Where Temple's bound loses for ¹A₁′, ³E₁′ and ¹E₁′ in He₆¹⁰⁺ (centred pentagon, R = 1.25 bohr)

Two electrons move in the continuum around fixed nuclei: He(2), He(3), He(4), He(5) and He(6) go round a regular pentagon, at a distance R from He(1) at its centre, where R = 1.25. In atomic units Ĥ = h₁ + h₂ + 1/r₁₂, with h = −∇²/2 − 2/r_He(1) − 2/r_He(2) − 2/r_He(3) − 2/r_He(4) − 2/r_He(5) − 2/r_He(6). Energies omit the nuclear repulsion, 5·4/1.25 + 5·4/1.4695 + 5·4/2.3776 ≈ 38.022. The point group is D5h, with He(1) at (0, 0, 0) and He(2) at (1.25, 0, 0) and the others placed by symmetry. In each of the sectors ¹A₁′ (totally symmetric), ³E₁′ (transforming like x) and ¹E₁′, the levels are E₀ ≤ E₁ ≤ …, with each multiplet counted once. How is a trial function's residual spread over kinetic energy, and what does weighting it gain?

Bounds are rounded outwards (lower ones and ρ down, upper ones up), and gaps and percentages come from the printed numbers. Gaps, w and w·m are rounded up, and shares of ‖r‖² down.

Certified lower bounds on the levels of h include −10.073 (1a₁′), −8.291 (1e₁′), −7.226 (2a₁′) and −7.034 (1e₂′). Their sums bound the levels of Ĥ, as the repulsion is positive. Bazley's projection, 1/r₁₂ ≥ (Q r₁₂ Q)⁻¹ with Q spanned by the pairs of 30 orbitals, restores part of it:

sector | some low configurations without repulsion | Bazley's E₀ ≥ | Bazley's E₁ ≥
¹A₁′ | (1a₁′)² −20.146, 1a₁′ 2a₁′ −17.299, (1e₁′)² −16.582 | −19.041 | −16.347
³E₁′ | 1a₁′ 1e₁′ −18.364, 1e₁′ 2a₁′ −15.517, 1e₁′ 1e₂′ −15.325 | −17.661 | −14.905
¹E₁′ | 1a₁′ 1e₁′ −18.364, 1e₁′ 2a₁′ −15.517, 1e₁′ 1e₂′ −15.325 | −17.420 | −14.857

For a normalized ψ of K symmetrized correlated Gaussians, λ = ⟨Ĥ⟩ is an upper bound and r = (Ĥ − λ)ψ is the residual. If λ < ρ ≤ E₁, then (Ĥ − E₀)(Ĥ − ρ) ≥ 0, which gives Temple's E₀ ≥ λ − ‖r‖²/(ρ − λ). Even with half its kinetic energy, h is certified to stay above −13.2. So with T the electrons' kinetic energy and any s > 0, Ĥ + c ≥ (T + s)/2 for c = 26.4 + s/2. Dividing the product by Ĥ + c discounts the residual's short wavelengths, and gives the weighted bound E₀ ≥ λ − μ(ρ + c)/(ρ − λ) for a certified μ ≥ 2⟨r|(T + s)⁻¹|r⟩. Both norms are rounded up far enough to cover the rounding of λ.

Both norms come from m(t) = ⟨r|exp(−tT)|r⟩, in which kinetic energies above about 1/t are damped: ‖r‖² = m(0), and μ must be at least 2∫exp(−st)m(t)dt over t > 0. That integrand is convex, so trapezoids overestimate it, and any μ ≥ Σ w·m will do. The weight w is exp(−st) times the lengths of the intervals beside t, with 2/s for the unbounded one. Each sector's first table has m for several bases, and that sum for the largest, all rounded up. Its second compares some smaller bases' gaps with their error, estimated by the height δ of their λ above the best one.

¹A₁′ has ρ = −16.347, s = 5 and c = 28.9:

t | m, K = 4 | m, K = 16 | m, K = 64 | w | w·m
0 | 7.92 | 3.19 | 0.538 | 2.00×10⁻⁵ | 1.08×10⁻⁵
2×10⁻⁵ | not computed | not computed | 0.0993 | 0.000100 | 9.93×10⁻⁶
0.0001 | not computed | 1.57 | 0.0357 | 0.000480 | 1.72×10⁻⁵
0.0005 | not computed | 0.620 | 0.0102 | 0.00190 | 1.94×10⁻⁵
0.002 | 2.79 | 0.196 | 0.00325 | 0.00941 | 3.06×10⁻⁵
0.01 | 0.800 | 0.0611 | 0.000874 | 0.0457 | 4.00×10⁻⁵
0.05 | 0.181 | 0.0128 | 0.000144 | 0.148 | 2.14×10⁻⁵
0.2 | 0.0274 | 0.00167 | 1.39×10⁻⁵ | 0.203 | 2.83×10⁻⁶

The sum is at most 0.000153. With μ = 0.000153 and λ = −18.979937 the gap is 0.000153·12.553/2.632937 ≤ 0.000730, against Temple's 0.538/2.632937 ≤ 0.205. So E₀ ∈ [−18.980667, −18.979937].

K | λ | δ | ‖r‖² | μ | Temple gap/δ | weighted gap/δ
1 | −18.498 | 0.482 | 11.5 | 0.684 | 11 | 8.3
2 | −18.792 | 0.188 | 11.2 | 0.357 | 24 | 9.7
4 | −18.925 | 0.0549 | 7.92 | 0.113 | 56 | 10
8 | −18.957 | 0.0229 | 5.27 | 0.0413 | 88 | 8.7
16 | −18.9759 | 0.00404 | 3.19 | 0.00913 | 300 | 11

³E₁′ has ρ = −14.905, s = 5 and c = 28.9:

t | m, K = 4 | m, K = 16 | m, K = 64 | w | w·m
0 | 8.40 | 2.70 | 0.742 | 2.00×10⁻⁵ | 1.49×10⁻⁵
2×10⁻⁵ | not computed | not computed | 0.172 | 0.000100 | 1.72×10⁻⁵
0.0001 | not computed | not computed | 0.0579 | 0.000480 | 2.78×10⁻⁵
0.0005 | not computed | 0.473 | 0.0222 | 0.00190 | 4.22×10⁻⁵
0.002 | 3.35 | 0.211 | 0.00825 | 0.00941 | 7.77×10⁻⁵
0.01 | 1.04 | 0.0774 | 0.00240 | 0.0457 | 0.000110
0.05 | 0.239 | 0.0202 | 0.000423 | 0.148 | 6.27×10⁻⁵
0.2 | 0.0432 | 0.00229 | 3.93×10⁻⁵ | 0.203 | 7.98×10⁻⁶

The sum is at most 0.000361. With μ = 0.000361 and λ = −17.64686 the gap is 0.000361·13.995/2.74186 ≤ 0.00185, against Temple's 0.742/2.74186 ≤ 0.271. So E₀ ∈ [−17.64871, −17.64686].

K | λ | δ | ‖r‖² | μ | Temple gap/δ | weighted gap/δ
1 | −17.164 | 0.483 | 11.1 | 0.655 | 10 | 8.4
2 | −17.384 | 0.263 | 10.5 | 0.402 | 16 | 8.6
4 | −17.569 | 0.0779 | 8.40 | 0.142 | 40 | 9.6
8 | −17.622 | 0.0249 | 6.15 | 0.0511 | 91 | 11
16 | −17.6417 | 0.00516 | 2.70 | 0.0113 | 191 | 11

¹E₁′ has ρ = −14.857, s = 5 and c = 28.9:

t | m, K = 4 | m, K = 16 | m, K = 64 | w | w·m
0 | 9.22 | 3.62 | 0.818 | 0.000100 | 8.18×10⁻⁵
0.0001 | not computed | not computed | 0.0791 | 0.000500 | 3.96×10⁻⁵
0.0005 | not computed | 0.899 | 0.0303 | 0.00190 | 5.76×10⁻⁵
0.002 | 3.90 | 0.393 | 0.0109 | 0.00941 | 0.000103
0.01 | 1.29 | 0.143 | 0.00363 | 0.0457 | 0.000166
0.05 | 0.266 | 0.0275 | 0.000734 | 0.148 | 0.000109
0.2 | 0.0437 | 0.00370 | 7.25×10⁻⁵ | 0.203 | 1.48×10⁻⁵

The sum is at most 0.000572. With μ = 0.000572 and λ = −17.36778 the gap is 0.000572·14.043/2.51078 ≤ 0.00320, against Temple's 0.818/2.51078 ≤ 0.326. So E₀ ∈ [−17.37098, −17.36778].

K | λ | δ | ‖r‖² | μ | Temple gap/δ | weighted gap/δ
1 | −16.845 | 0.523 | 12.0 | 0.714 | 12 | 9.6
2 | −17.072 | 0.296 | 12.2 | 0.495 | 19 | 11
4 | −17.280 | 0.0878 | 9.22 | 0.164 | 43 | 11
8 | −17.334 | 0.0338 | 6.29 | 0.0650 | 75 | 11

At most 2.72 m(t) of ‖r‖² can lie at kinetic energies T < 1/t, so the rest lies higher. That share is shown for the largest basis, using a lower bound on its ‖r‖². The table also gives the factors by which the error and the two norms fall as K grows, and the enclosure's width relative to the ionization energy (the ion's ground energy, from a separate trial function, less this level's upper bound: −10.072 + 18.979 = 8.907 for ¹A₁′, −10.072 + 17.646 = 7.574 for ³E₁′, −10.072 + 17.367 = 7.295 for ¹E₁′).

sector | share of ‖r‖² | K | δ falls by | μ by | ‖r‖² by | width | seconds for the largest basis
¹A₁′ | 1 − 2.72·0.0357/0.536 ≥ 81% at T > 10000 | 4 → 16 | 14 | 12 | 2.5 | 0.0082% | 43
³E₁′ | 1 − 2.72·0.0579/0.741 ≥ 78% at T > 10000 | 4 → 16 | 15 | 13 | 3.1 | 0.024% | 45
¹E₁′ | 1 − 2.72·0.0791/0.817 ≥ 73% at T > 10000 | 2 → 8 | 8.8 | 7.6 | 1.9 | 0.044% | 40